Quantum free energy of a two-particle Fermi–Pasta–Ulam chain at T = 1

With ħ and Boltzmann's constant 1, H = (p_x² + p_y²)/2 + V on the whole plane, and V = (1/2)x² − (1/2)xy + (1/2)y² + x⁴ + y⁴ + (x − y)⁴. Bound F = −T ln Z, where Z = tr e^(−H/T).

Bounds are rounded outwards (lower ones down, upper ones up), and the gaps between them come from the printed numbers, unless stated otherwise.

Expanded, V = 2x⁴ − 4x³y + 6x²y² − 4xy³ + 2y⁴ + (1/2)x² − (1/2)xy + (1/2)y².

Take a Gaussian state centred at 0 with covariances [1/4, 1/10; 1/10, 1/4] in position and [11/7, −2/7; −2/7, 11/7] in momentum. By Wick, ⟨x⁴⟩ = 3/16, ⟨x³y⟩ = 3/40, ⟨x²y²⟩ = 33/400, ⟨xy³⟩ = 3/40, ⟨y⁴⟩ = 3/16, ⟨x²⟩ = 1/4, ⟨xy⟩ = 1/10 and ⟨y²⟩ = 1/4, so ⟨H⟩ = 11/7 + 3/8 − 3/10 + 99/200 − 3/10 + 3/8 + 1/8 − 1/20 + 1/8 = 3383/1400. The covariances' product has eigenvalues (n + ½)² = 39/140, 9/20, and those Bose occupations give the entropy S = Σ[(n + 1)ln(n + 1) − n ln n] ≈ 0.6143. Any state has ⟨H⟩ − TS ≥ F (Gibbs–Bogoliubov), so F ≤ 1.8022.

Oscillator states |n,m⟩ of frequencies 3 and 3 have ⟨H⟩ = (1/3)n² + (2/3)nm + (1/3)m² + (7/3)n + (7/3)m + 13/6, whose lowest values are 2.167, 4.833, 4.833, 8.167, 8.167, 8.167. By Peierls's inequality their Boltzmann factors sum to at most Z, so all those with n, m ≤ 17 together give F ≤ 2.0299.

From below, V = (21/10)x² − (21/10)xy + (21/10)y² − 12/25 + P with P = (x² − 2/5)² + (y² − 2/5)² + (x² − 2xy + y² − 2/5)² ≥ 0. Dropping P lowers every level, and leaves a harmonic well with floor −12/25, Hessian [21/5, −21/10; −21/10, 21/5] and ω² = 21/10, 63/10. The floor plus Σ T ln(2 sinh(ω/2T)), about −0.4800 + 0.4570 + 1.1702, gives F ≥ 1.1472.

Golden–Thompson, tr e^(A+B) ≤ tr e^A e^B, puts F above its classical value: Z ≤ (T/2π) ∫e^(−V/T). The first factor is 0.159155, and interval arithmetic puts the integral at most 1.8825, so F ≥ 1.2052.

Jensen's inequality for paths about their centroid (Feynman–Hibbs) smears V with variance 1/(12T) = 1/12 into 2x⁴ − 4x³y + 6x²y² − 4xy³ + 2y⁴ + 2x² − (5/2)xy + 2y² + 5/24. The same formula then bounds Z from below, with an integral of at least 1.013, so F ≤ 1.8250.

Another split, picked for its gap in a larger basis, is V = (17/2)x² − (17/2)xy + (17/2)y² − 12 + P with P = (x² − 2)² + (y² − 2)² + (x² − 2xy + y² − 2)². Now keep P, and let Π project on the harmonic well's states of few quanta. The levels of ΠHΠ bound F from above. Replacing P by the smaller PΠ(ΠPΠ)⁻¹ΠP (Bazley–Fox) bounds it from below, and changes only finitely many harmonic levels, so the rest sum exactly. Gaps are relative to the estimated mean energy above V's minimum, Δ ≈ 2.45.
quanta | states | F ≥ | F ≤ | gap/Δ | time
1 | 3 | −2.465 | 2.155 | 189% | <0.01 s
2 | 6 | 0.099 | 1.848 | 71% | <0.01 s
4 | 15 | 1.742 | 1.767 | 1.0% | <0.01 s
6 | 28 | 1.76237 | 1.76306 | 0.028% | <0.01 s
8 | 45 | 1.762619 | 1.762667 | 0.0020% | 0.01 s
12 | 91 | 1.7626348 | 1.7626353 | 2.0×10⁻⁵% | 0.03 s
With 15 states the first levels lie in [1.986, 1.989], [3.68, 3.72], [5.218, 5.227], [5.73, 5.76], [5.92, 7.27], [7.25, 8.59]. With the first split, 45 states would leave an unrounded gap of 0.083% of Δ. That split's harmonic bound beats the first row's lower bound.

These are the bounds on F over a range of temperatures, with each simple method's parameters chosen anew.
T | harmonic: F ≥ | classical: F ≥ | 91 states | Gaussian: F ≤ | Peierls: F ≤ | Hibbs: F ≤
2 | −0.386 | 0.224 | [0.611, 0.612] | 0.716 | 1.098 | 0.627
1 | 1.147 | 1.205 | [1.762, 1.763] | 1.803 | 2.030 | 1.825
1/2 | 1.482 | 1.158 | [1.970, 1.971] | 1.998 | 2.150 | 2.277
1/4 | 1.524 | 0.863 | [1.986, 1.987] | 2.012 | 2.154 | 3.606